How small can Am³⁹⁺ be?

The americium ion Am³⁹⁺ has 56 electrons and a fixed nucleus, with H = Σᵢ(−½∇ᵢ² − 95/rᵢ) + W (continuum, nonrelativistic, atomic units), where W sums 1/rᵢⱼ over 1540 pairs. What do bounds on energies prove about ⟨Σrᵢ⟩, ⟨Σrᵢ²⟩ and ⟨Σ1/rᵢ²⟩ in an exact ground state, of energy E?

Bounds are rounded outwards (lower ones down, upper ones up), as are the two percentages that pin ⟨Σ1/rᵢ²⟩. The gap and percentages come from the printed numbers.

The Hartree–Fock determinant [Kr] 4d¹⁰ 4f¹⁰ ⁵I gives E ≤ −26879. So for an observable A and any number t, a lower bound L on H + tA gives, in the ground state, t⟨A⟩ ≥ L − E ≥ L + 26879. Smearing the 56 electrons to Gaussians of width s lowers their repulsion, and their difference from a screening charge (charges q shaped like exp(−r²/a²)) has a positive Coulomb energy. Dropping that square gives Onsager's inequality W ≥ Σᵢu(rᵢ) − D, with u(r) = maxₛ[Σq erf(r/√(a² + s²))/r − 1/(√(2π)s)] and D = ΣΣqq′/√(π(a² + a′²)). That leaves independent electrons, whose lowest levels we add up. At t = 0, (q, a) = (1.6, 0.015), (6.1, 0.043), (15.3, 0.11), (32.7, 0.27) gives D ≤ 7202.47 (the unrounded sum of self-energies near 68.1, 345, 849, 1580 and cross terms near 242, 249, 218, 892, 823, 1936). At a few radii, with one term for each Gaussian and the smeared electron's self-energy last, adding the terms as rounded:

r | best s | u(r) | screened charge 95 − ru
0.01 | 0.011 | 88 + 152 + 156 + 136 − 36 = 496 | 90.0
0.02 | 0.014 | 67 + 143 + 154 + 136 − 28 = 472 | 85.6
0.05 | 0.022 | 31.7 + 104.5 + 144.3 + 134.7 − 18.1 = 397.1 | 75.1
0.1 | 0.036 | 16.0 + 60.3 + 119.1 + 129.6 − 11.1 = 313.9 | 63.6
0.2 | 0.061 | 8.0 + 30.5 + 74.6 + 113.3 − 6.5 = 219.9 | 51.0
0.5 | 0.16 | 3.20 + 12.20 + 30.59 + 63.81 − 2.49 = 107.31 | 41.3
1 | 0.41 | 1.60 + 6.10 + 15.29 + 32.57 − 0.97 = 54.59 | 40.4

Lower bounds on the filled levels of −½∇² − 95/r + u are 1s² −4031.33, 2s² −753.85, 2p⁶ −733.80, 3s² −232.67, 3p⁶ −222.55, 3d¹⁰ −203.30, 4s² −95.83, 4p⁶ −90.99, 4d¹⁰ −81.88, 4f¹⁰ −69.39, so E ≥ −20057.10 − 7202.47 ≥ −27260. That gap, 381 or 1.4% of the upper bound's size, gets divided by t, so t can't be small, while a large t distorts the atom.

The virial theorem puts the kinetic energy at T ≤ 27260. Hardy's inequality gives ⟨Σ1/rᵢ²⟩ ≤ 8T ≤ 218080. Filling oscillator shells, 2 × 1.5 + 6 × 2.5 + 12 × 3.5 + 20 × 4.5 + 16 × 5.5 = 238, gives ⟨Σrᵢ²⟩ ≥ 238²/2T ≥ 1.03. Filling hydrogenic ones gives ⟨Σ1/rᵢ⟩ ≤ 2√((2/2 + 8/8 + 18/18 + 28/32)T) ≤ 651, so ⟨Σrᵢ⟩ ≥ 56²/651 ≥ 4.8. Adding tA to the one-electron potential, and refitting the screening, gives, around the best t:

A | t | L | ⟨A⟩
Σ1/rᵢ² | −0.015 | −28030 | ≤ 76734
Σ1/rᵢ² | −0.03 | −28919 | ≤ 68000
Σ1/rᵢ² | −0.07 | −32273 | ≤ 77058
Σ1/rᵢ² | 0.02 | −26372 | ≥ 25350
Σ1/rᵢ² | 0.05 | −25257 | ≥ 32440
Σ1/rᵢ² | 0.1 | −23785 | ≥ 30940
Σrᵢ | 200 | −25047 | ≥ 9.1
Σrᵢ | 500 | −22082 | ≥ 9.5
Σrᵢ | 1000 | −17686 | ≥ 9.1
Σrᵢ² | 300 | −26337 | ≥ 1.80
Σrᵢ² | 700 | −25339 | ≥ 2.20
Σrᵢ² | 1500 | −23704 | ≥ 2.11

With the term 700r², (q, a) = (1.4, 0.014), (4.7, 0.038), (12.8, 0.089), (37.2, 0.21) gives D ≤ 8319.70 and, per electron, the lower bounds 1s² −3993.45, 2s² −717.27, 2p⁶ −697.12, 3s² −190.31, 3p⁶ −181.13, 3d¹⁰ −164.01, 4s² −17.73, 4p⁶ −14.70, 4d¹⁰ −10.28, 4f¹⁰ −8.04, so H + tA ≥ −17018.52 − 8319.70 ≥ −25339. Hence ⟨Σrᵢ²⟩ ≥ (−25339 + 26879)/700 ≥ 2.20.

With the term 500r, (q, a) = (1.6, 0.015), (5.3, 0.041), (12.6, 0.092), (36.4, 0.2) gives D ≤ 8628.84 and, per electron, the lower bounds 1s² −3972.69, 2s² −677.55, 2p⁶ −660.97, 3s² −126.16, 3p⁶ −119.14, 3d¹⁰ −106.75, 4s² 61.75, 4p⁶ 63.91, 4d¹⁰ 66.71, 4f¹⁰ 67.40, so H + tA ≥ −13452.90 − 8628.84 ≥ −22082. Hence ⟨Σrᵢ⟩ ≥ (−22082 + 26879)/500 ≥ 9.5.

The term −0.03/r² lowers the effective l of s states to √(¼ − 0.06) − ½ = −0.064. Then (q, a) = (1.7, 0.014), (5.1, 0.04), (15.5, 0.1), (33.7, 0.27) gives D ≤ 7328.50 and, per electron, the lower bounds 1s² −4653.92, 2s² −818.04, 2p⁶ −749.42, 3s² −247.28, 3p⁶ −225.75, 3d¹⁰ −204.12, 4s² −99.81, 4p⁶ −91.59, 4d¹⁰ −81.84, 4f¹⁰ −69.22, so H + tA ≥ −21590.46 − 7328.50 ≥ −28919. Hence ⟨Σ1/rᵢ²⟩ ≤ (−28919 + 26879)/(−0.03) ≤ 68000.

For comparison, per electron in the determinant's (not canonical) orbitals:

subshell | ⟨1/r²⟩ | ⟨r⟩ | ⟨r²⟩
1s | 17874 | 0.0159 | 0.000338
2s | 2034 | 0.0665 | 0.00517
2p | 680 | 0.0560 | 0.00379
3s | 484 | 0.164 | 0.0307
3p | 162 | 0.156 | 0.0280
3d | 95.0 | 0.135 | 0.0211
4s | 142 | 0.339 | 0.129
4p | 47.6 | 0.336 | 0.128
4d | 27.2 | 0.328 | 0.123
4f | 17.3 | 0.304 | 0.105
sum over all 56 | 47801 | 12.1 | 3.78

So ⟨Σ1/rᵢ²⟩, of which 1s supplies 75%, is pinned between 67% and 143% of the determinant's value. The bound on ⟨Σrᵢ⟩ reaches 79% (from T alone, 40%), and that on ⟨Σrᵢ²⟩, of which 4d supplies 33%, reaches 58% (from T alone, 27%). Neither gets an upper bound, since for t < 0 the energy is unbounded below.